Stability against breakup of charges (+4, −1, −1, −2) of masses (3, 2, 1, 1) in a plane

Four point charges move in a continuous plane, with H = Σ pᵢ²/2mᵢ + Σᵢ<ⱼ qᵢqⱼ/rᵢⱼ and ħ = 1. Particles 1 to 4 have charges +4, −1, −1, −2 and masses 3, 2, 1, 1. E is the bottom of the spectrum, at zero total momentum. Labels such as 12 name groups of particles. Is there a bound state, and by how much?

All bounds are rounded outwards (lower ones down, upper ones up). Percentages come from the printed numbers and, except the first trial function's, are rounded down.

By the HVZ theorem the continuum starts at the lowest breakup into two fragments. A trial energy proves binding only against lower bounds on those. A fragment with no attraction counts as 0, and a pair with attraction −g/r and ν = 1/mᵢ + 1/mⱼ has −2g²/ν. Triples are bounded below by a verified local energy (Barta) or by their pairs. Upper bounds come from Gaussians or from their own breakups. Rounded outwards:
12: g = 4, ν = 5/6, energy −38.4
13: g = 4, ν = 4/3, energy −24
14: g = 8, ν = 4/3, energy −96
123: [−54.973, −54.827], at least 42% below its pair 12
124: [−112.775, −112.396], at least 17% below its pair 14
134: [−104.612, −104.242], at least 8.5% below its pair 14

The breakups are:
fragments | their charges | energy
124 + 3 | +1, −1 | [−112.775, −112.396]
134 + 2 | +1, −1 | [−104.612, −104.242]
14 + 23 | +2, −2 | −96
123 + 4 | +2, −2 | [−54.973, −54.827]
12 + 34 | +3, −3 | −38.4
13 + 24 | +3, −3 | −24
234 + 1 | −4, +4 | 0
The lowest is 124 + 3. If the lowest breakup has oppositely charged fragments, their 1/r tail binds them. Here every breakup is of that type. So the system is bound whatever a trial function gives.

A first trial function is exp(−Σ aᵢⱼrᵢⱼ²), with a₁₂ = 15, a₁₃ = 1.2, a₁₄ = 53 and the rest zero. Its kinetic energy is Σaν ≈ (15 × 5/6 + 1.2 × 4/3 + 53 × 4/3) ≈ 84.8. Each ⟨1/r⟩ is √(2π/Ω), where Ω is the pair's resistance in a network of conductances aᵢⱼ: Ω₁₂ = 0.06667, Ω₁₃ = 0.8333, Ω₁₄ = 0.01887, Ω₂₃ = 0.9000, Ω₂₄ = 0.08553, Ω₃₄ = 0.8522. The potential energy is −4 × 9.708 − 4 × 2.746 − 8 × 18.25 + 2.642 + 2 × 8.571 + 2 × 2.715 ≈ −170.6. The total, about −85.8, is 24% short of −112.775.

Sums of such Gaussians, with every aᵢⱼ locally optimized as a random search adds terms, under a growing cap on their widths, give in ball arithmetic the upper bounds U. Margins are relative, and rounded down.
Gaussians | U | margin below −112.775 | below −112.396 (no proof) | seconds
1 | −86.3 | −23.5% | −23.3% | 0.03
3 | −106.7 | −5.39% | −5.07% | 0.08
8 | −113.2 | 0.376% | 0.715% | 0.3
20 | −115.005 | 1.97% | 2.32% | 1.1
60 | −115.566 | 2.47% | 2.82% | 3.0
200 | −115.627 | 2.52% | 2.87% | 12

U first passes −112.775 with eight Gaussians. The system is bound, by at least 2.85. A separate splitting of H into triples gives E ≥ −117.23, so the binding energy is at most 4.84.

In the last trial state (⟨1/r⟩ is rounded so as to raise the energy, and ⟨r⟩ is uncertified):
pairs | qᵢqⱼ | ⟨1/r⟩ | ⟨r⟩ | ⟨r⟩ of the pair alone
12 | −4 | 14.840 | 0.146 | 0.104
13 | −4 | 6.0920 | 0.371 | 0.167
14 | −8 | 22.760 | 0.0899 | 0.0833
23 | +1 | 4.5670 | 0.403 | –
24 | +2 | 9.9535 | 0.174 | –
34 | +2 | 5.0438 | 0.385 | –